How a potential on Mg polarizes the rest of HMgBr

HMgBr is linear, in the order H–Mg–Br along z. It has Mg–H = 1.68 Å and Mg–Br = 2.36 Å. Ĥ is the Coulomb Hamiltonian of 10 electrons (38 more are frozen) in 9 orbitals: 10σ² 11σ² 12σ² 5π⁴ of Hartree–Fock (RHF) in cc-pVDZ, and the 4 virtual combinations closest to the ANO-RCC-MB space. Its rounded integrals define a finite-basis problem, not the continuum one. Energies are in Eh, with totals counted from E(RHF) = −2772.645 Eh. The Fock levels are 10σ −0.965 (88% on Br), 11σ −0.457 (67% on Br), 12σ −0.407 (46% on H), 5π −0.401 (96% on Br), 6π 0.078 (96% on Mg), 13σ 0.117 (74% on Mg) and 14σ 0.417 (63% on Mg). Percentages are uncertified weights of orbitals on atoms and, below, of vectors in excitations i → a of the RHF determinant (only the largest are listed).

ψ is the lowest of 1436 ¹A₁ states (in C₂v), with energy E₀. Let O_b be the number of valence electrons on atom b, in Löwdin-orthogonalized projections of the valence ANO-RCC-MB functions. Adding −εO_a to Ĥ, where a is Mg, changes ⟨O_b⟩ by εR_b to first order. Bound R_b, first when b is Br. Bounds are rounded outwards. Widths are taken from the printed bounds; other table entries, intermediate steps and diagnostics use unrounded values.

As an exception, the self-response's ratio to the uncoupled one comes from the printed numbers. Its range is rounded outwards.

R_b = 2⟨f|K⁻¹|g⟩, where K = Ĥ − E₀, and f and g are the parts of O_aψ and O_bψ orthogonal to ψ. An untimed diagonalization, then verified, supplies ψ and the gap in K ⪰ Δ for each symmetry in which f has a part:
symmetry | states | lowest state | Δ | f consists of | ‖f‖ | ‖g‖ | ⟨f, g⟩
¹A₁ | 1435 | 89% 5π → 6π | 0.260 | 33% 12σ → 14σ and 22% 11σ → 13σ | 0.9019 | 0.6754 | −0.451

For any x and y, with residuals r = f − Kx and s = g − Ky, J = ⟨f, y⟩ + ⟨x, s⟩ is off by ⟨r|K⁻¹|s⟩. As ‖2K⁻¹ − 1/Δ‖ ≤ 1/Δ, R_b lies in 2J + (⟨r, s⟩ ± ‖r‖‖s‖)/Δ (Barnsley–Robinson). With x = y = 0 this is (−0.4510 ± 0.9019×0.6754)/0.260 ≈ [−4.08, 0.61]. Taking x = f/ω, with f's mean excitation energy ω = 0.581, and y likewise, gives −1.5012 + (−0.1345 ± 0.3858×0.3742)/0.260 ≈ [−2.58, −1.46]. Later rows make J stationary in larger spaces: the span of O_cψ over all atoms c, or excitations of the determinant. Widths are relative to the uncertified R_b = −1.94.
x and y | dimension | ms | 2J | centre shift | ± | R_b | relative width | R_a
x = y = 0 | 0 | 6 | 0 | −1.735 | 2.343 | [−4.08, 0.61] | 242% | [0.00, 6.26]
x ∝ f, y ∝ g | 1 | 9 | −1.501 | −0.517 | 0.555 | [−2.58, −1.46] | 58% | [2.80, 3.95]
span of all O_cψ | 2 | 9 | −1.501 | −0.497 | 0.537 | [−2.54, −1.46] | 56% | [2.80, 3.88]
singles | 8 | 20 | −1.59 | −0.699 | 0.774 | [−3.07, −1.51] | 80% | [2.88, 4.59]
up to doubles | 77 | 20 | −1.801 | −0.328 | 0.368 | [−2.50, −1.76] | 38% | [3.13, 4.02]
up to triples | 297 | 20 | −1.924 | −0.05 | 0.052 | [−2.03, −1.92] | 5.7% | [3.30, 3.42]
up to quadruples | 750 | 37 | −1.93641 | −0.00345 | 0.0035 | [−1.9434, −1.9363] | 0.37% | [3.3148, 3.3221]
up to quintuples | 1162 | 66 | −1.93702 | −0.00063 | 0.00064 | [−1.9383, −1.9370] | 0.067% | [3.3155, 3.3170]

For all atoms, beside the uncertified sum over uncoupled RHF orbitals:
b | bonds from Mg | ⟨f, g⟩ | uncoupled | x ∝ f, y ∝ g | span of all O_cψ | up to quintuples | first of all the trial spaces to fix the sign
Mg | 0 | 0.8135 | 2.793 | [2.80, 3.95] | [2.80, 3.88] | [3.3155, 3.3170] | x ∝ f, y ∝ g
H | 1 | −0.3624 | −1.300 | [−1.56, −1.12] | [−1.56, −1.13] | [−1.37868, −1.37843] | x ∝ f, y ∝ g
Br | 1 | −0.4510 | −1.493 | [−2.58, −1.46] | [−2.54, −1.46] | [−1.9383, −1.9370] | x ∝ f, y ∝ g

The signs provably alternate with the number of bonds. By the best bounds on R_a, the self-response is 1.18 to 1.19 times the uncoupled one.